Consistent marginals for the spin-1 XX chain

Each site n ∈ ℤ has a spin Sₙ of length 1 (ħ = 1), and

H = Σₙ [−(SˣₙSˣₙ₊₁ + SʸₙSʸₙ₊₁)].

Bound the ground-state energy per site, e, by requiring a cluster's density matrix to look translation invariant.

Gaps and percentages come from the printed, rounded numbers.

On S₁S₂S₃, sharing each term equally among its copies gives

K = −(1/2) (Sˣ₁Sˣ₂ + Sʸ₁Sʸ₂ + Sˣ₂Sˣ₃ + Sʸ₂Sʸ₃),

whose translates add up to H. The sectors of K begin at −√6/2 ≈ −1.224745 for total Sᶻ = 0 (7 states), −1.118 for ±1 (6), −0.707 for ±2 (3) and 0 for ±3 (1). So e ≥ −1.22475 (bounds are verified and rounded outwards). Averaged over translations, the true state has the same reduced density matrix (marginal) on S₁S₂ and S₂S₃, and minimizing ⟨K⟩ under that condition raises the bound to −1.21526. To see what matters, each row below requires one more operator to have the same mean on all its copies in the cluster. Each was picked for its gain and simplicity, from up to 13 tried at that step.

operator | copies' means in the previous optimal density matrix | e ≥ | part of the full gain so far
(Sᶻₙ)² | 0.42, 0.50, 0.42 | −1.21526 | 100%

The multipliers of these conditions add terms that cancel between translates. Rounded, they give the certificate

K′ = −0.5 (Sˣ₁Sˣ₂ + Sʸ₁Sʸ₂) − 0.5 (Sˣ₂Sˣ₃ + Sʸ₂Sʸ₃) − 0.1 (Sᶻ₁)² + 0.2 (Sᶻ₂)² − 0.1 (Sᶻ₃)².

On |1, 0, −1⟩, |1, −1, 0⟩, |0, 1, −1⟩, |0, 0, 0⟩, |0, −1, 1⟩, |−1, 1, 0⟩, |−1, 0, 1⟩ the matrix is [[−0.2, −0.5, −0.5, 0, 0, 0, 0], [−0.5, 0.1, 0, −0.5, 0, 0, 0], [−0.5, 0, 0.1, −0.5, 0, 0, 0], [0, −0.5, −0.5, 0, −0.5, −0.5, 0], [0, 0, 0, −0.5, 0.1, 0, −0.5], [0, 0, 0, −0.5, 0, 0.1, −0.5], [0, 0, 0, 0, −0.5, −0.5, −0.2]]. The sectors of K′ begin at −1.215303 for total Sᶻ = 0, −1.135 for ±1, −0.773 for ±2 and 0 for ±3. The lowest is a root of 50λ³ + 5λ² − 76λ − 10. So e ≥ −1.21531. The last row's −1.21526 uses the multipliers before rounding, in a separate certificate.

On S₁…S₄, equal shares give −1.1917, and equal marginals on S₁S₂S₃ and S₂S₃S₄ give −1.1727.

operator | copies' means in the previous optimal density matrix | e ≥ | part of the full gain so far
SˣₙSˣₙ₊₁ + SʸₙSʸₙ₊₁ | 1.26, 1.06, 1.26 | −1.1764 | 81%
(Sᶻₙ)² | 0.421, 0.490, 0.490, 0.421 | −1.1727 | 100%

Rounded, the multipliers of these conditions give

K″ = −0.25 (Sˣ₁Sˣ₂ + Sʸ₁Sʸ₂) − 0.5 (Sˣ₂Sˣ₃ + Sʸ₂Sʸ₃) − 0.25 (Sˣ₃Sˣ₄ + Sʸ₃Sʸ₄) − 0.05 (Sᶻ₁)² + 0.05 (Sᶻ₂)² + 0.05 (Sᶻ₃)² − 0.05 (Sᶻ₄)².

The lowest sectors of K″ begin at −1.17262 for total Sᶻ = 0, −1.134 for ±1 and −0.993 for ±2. So e ≥ −1.1727.

Matrix-product states of bond dimension χ give e ≤ −1.104 (χ = 2), −1.113 (χ = 4), −1.115 (χ = 8) and −1.116 (χ = 16 to 32). The best product state found has −1.000, so the correlation energy is about 0.116. The table's three lower bounds impose no condition, equal means for the terms of H, and equal marginals. The gap from the third to −1.116 is given relative to the correlation energy.

cluster | states | no condition | terms of H | marginals | gap | time
S₁S₂ | 9 | −1.415 | −1.415 | −1.415 | 258% | 0.03 s
S₁S₂S₃ | 27 | −1.22475 | −1.22475 | −1.21526 | 86% | 0.05 s
S₁…S₄ | 81 | −1.1917 | −1.1764 | −1.1727 | 49% | 0.07 s
S₁…S₅ | 243 | −1.171 | −1.154 | −1.152 | 31% | 0.2 s

Hence −1.152 ≤ e ≤ −1.116. The lower bound comes from the marginals on S₁…S₅, by a separate certificate that is not printed. On S₁…S₅, operators outside H close 5% of the gap left at −1.154.

uncertified mean | optimum on 3 spins | on 5 | trial state
SˣₙSˣₙ₊₁ + SʸₙSʸₙ₊₁ | 1.215 | 1.151 | 1.116
(Sᶻₙ)² | 0.459 | 0.478 | 0.485

The optimum has entropy under 0.01 bits on S₁S₂S₃ but 1.45 on S₁S₂, a drop that no translation-invariant state can have. On S₁…S₅ the drop is 1.5 bits.